The Hartree–Fock weight in cyanogen bromide, from energy moments

Cyanogen bromide, BrCN, is linear, in the order Br–C–N along z. It has Br–C = 1.79 Å and C–N = 1.16 Å. Ĥ is the Coulomb Hamiltonian of 16 electrons (32 more are frozen) in 11 orbitals: 9σ² 10σ² 11σ² 12σ² 4π⁴ 5π⁴ of Hartree–Fock (RHF) in cc-pVDZ, and the lowest 3 of the 4 virtual combinations closest to the STO-3G space. Its rounded integrals define a finite-basis problem, not the continuum one. Energies are in mEh, with totals counted from E(RHF) = −2664.673 Eh. The Fock levels are 9σ −1252 (53% on N), 10σ −1115 (75% on Br), 11σ −711 (55% on Br), 12σ −578 (83% on N), 4π −555 (41% on Br), 5π −446 (56% on Br), 13σ 217 (51% on Br) and 6π 289 (51% on C). Percentages are uncertified weights of orbitals on atoms and, below, of vectors in excitations i → a of the RHF determinant (only the largest are listed).

ψ is the lowest of 2377 ¹A₁ states (in C₂v), with energy E₀. Bound w = |⟨Φ|ψ⟩|², for the RHF determinant Φ, from its Lanczos coefficients a_k (diagonal) and b_k, which encode its energy moments, and a sharp floor under the second level. Bounds are rounded outwards. Widths are taken from the printed bounds; other table entries, intermediate steps and diagnostics use unrounded values.

As exceptions, (V/D)², the share of the variance and the share of the slack come from the printed numbers.

The second ¹A₁ level (78% 5π → 6π), rounded down, is β = 269. A verified Cholesky factorization of Ĥ − β plus a rank-one term proves that only ψ lies below it (this step needs the whole matrix, and is not timed below). So w is Φ's whole weight below 269. These are the heaviest excitations in ψ, each with the norm V and mean energy D of its part of ĤΦ, and the first-order weight (V/D)² (all uncertified):
excitation | coupling V | energy D | (V/D)² | weight in ψ
4π 5π → 6π² | 205 | 1491 | 0.019 | 0.023
5π² → 6π² | 170 | 1312 | 0.017 | 0.017
4π² → 6π² | 181 | 1436 | 0.016 | 0.014
11σ 4π → 13σ 6π | 119 | 1425 | 0.0070 | 0.0061
11σ² → 13σ² | 95 | 1239 | 0.0059 | 0.0046

Their V² make up 76% of the variance, b₁² = 408.56². With a₁ = 0, Cantelli's inequality gives w ≥ 269²/(269² + 408.56²) ≈ 0.302. Next, a₂ = 1530.67, so the Ritz values are 765.335 ∓ √(765.335² + 408.56²) = −102.22 and 1632.89. As E₀ is below the first, averaging (Ĥ − 1632.89)² in Φ gives w ≤ (408.56² + 1632.89²)/1735.11² ≈ 0.942 (Gauss). For the other side, the pivots of the Lanczos matrix minus β start from d₁ = −269, with d₂ = 1530.67 − 269 + 408.56²/269 = 1882.2. Closing the chain with a* = β + b₂²/d₂ = 269 + 669.88²/1882.2 = 507.4 makes β an eigenvalue, with the levels −163, 269 and 1932.1 (Gauss–Radau) and the lowest eigenvector (1, −0.3989, 0.3986). No spectrum with these moments has less weight below β (Chebyshev–Markov–Stieltjes), so w ≥ 1/(1 + 0.3989² + 0.3986²) ≈ 0.758.

Repeating this for 10 steps (23 ms to find a_k and b_k), the lowest levels also enclose E₀ (Lehmann, Ritz). The last column uses the uncertified w = 0.91426:
k | a_k | b_k | d_k | a* | E₀ ≥ | E₀ ≤ | w ≥ | w ≤ | width/(1 − w)
1 | 0 | 409 | −269 | −352 | −620.6 | 0 | 0.302 | 1 | 8.1
2 | 1531 | 670 | 1882 | 507 | −163.0 | −102.2 | 0.758 | 0.942 | 2.1
3 | 2502 | 1091 | 1995 | 865 | −124.6 | −113.3 | 0.878 | 0.925 | 0.55
4 | 2983 | 1562 | 2118 | 1421 | −118.8 | −115.4 | 0.902 | 0.920 | 0.21
5 | 3482 | 1662 | 2061 | 1609 | −117.4 | −116.2 | 0.9101 | 0.9167 | 0.077
6 | 3703 | 1992 | 2094 | 2163 | −116.99 | −116.52 | 0.9123 | 0.9155 | 0.037
7 | 4758 | 2379 | 2595 | 2450 | −116.85 | −116.63 | 0.9133 | 0.9149 | 0.019
8 | 5489 | 2226 | 3039 | 1900 | −116.765 | −116.686 | 0.91390 | 0.91456 | 0.0077
9 | 4174 | 2081 | 2274 | 2172 | −116.739 | −116.706 | 0.91411 | 0.91443 | 0.0037
10 | 4522 | 2248 | 2349 | 2419 | −116.729 | −116.714 | 0.91420 | 0.91436 | 0.0019

At k = 3, 77% of the slack is in the lower bound, whose spectrum puts 0.061 at 269. The true second level has no weight, and the heaviest excited levels have 0.0069 at 519 (32% 5π² → 6π²), 0.0042 at 1086 (9.7% 11σ 12σ → 13σ²) and 0.0049 at 1206 (17% 10σ 12σ → 13σ²), uncertified. Lowering β to 76 or −40 would leave w ≥ 0.786 or 0.447. Knowing E₀ = −116.72 would give Eckart's w ≥ 269/385.72 ≈ 0.697, and Gordon's w ≤ 1/(1 + (116.72/408.56)²) ≈ 0.925, and then [0.891, 0.918] at k = 2, [0.9098, 0.9154] at k = 3 and [0.9128, 0.9147] at k = 4.

Varying C–N, with new orbitals each time:
C–N | b₁ | a₂ | b₂ | β | w ≥ (Cantelli) | w at k = 2 | w later | heaviest excitation
1.00 Å | 392 | 1699 | 637 | 328 | 0.411 | [0.836, 0.954] | [0.9365, 0.9397] at k = 5 | 2.1% 4π² → 6π²
1.16 Å | 409 | 1531 | 670 | 269 | 0.302 | [0.758, 0.942] | [0.9123, 0.9155] at k = 6 | 2.3% 4π 5π → 6π²
1.40 Å | 441 | 1401 | 755 | 108 | 0.056 | [0.472, 0.924] | [0.8617, 0.8660] at k = 8 | 6.0% 5π² → 6π²
1.60 Å | 466 | 1361 | 838 | 6 | 0.0001 | [0.200, 0.913] | [0.8153, 0.8182] at k = 11 | 9.5% 5π² → 6π²
1.90 Å | 410 | 1210 | 907 | −91 | none | [0.004, 0.914] | [0.7248, 0.7290] at k = 15 | 11% 5π² → 6π²

So w falls at each step from 1.00 Å to 1.90 Å.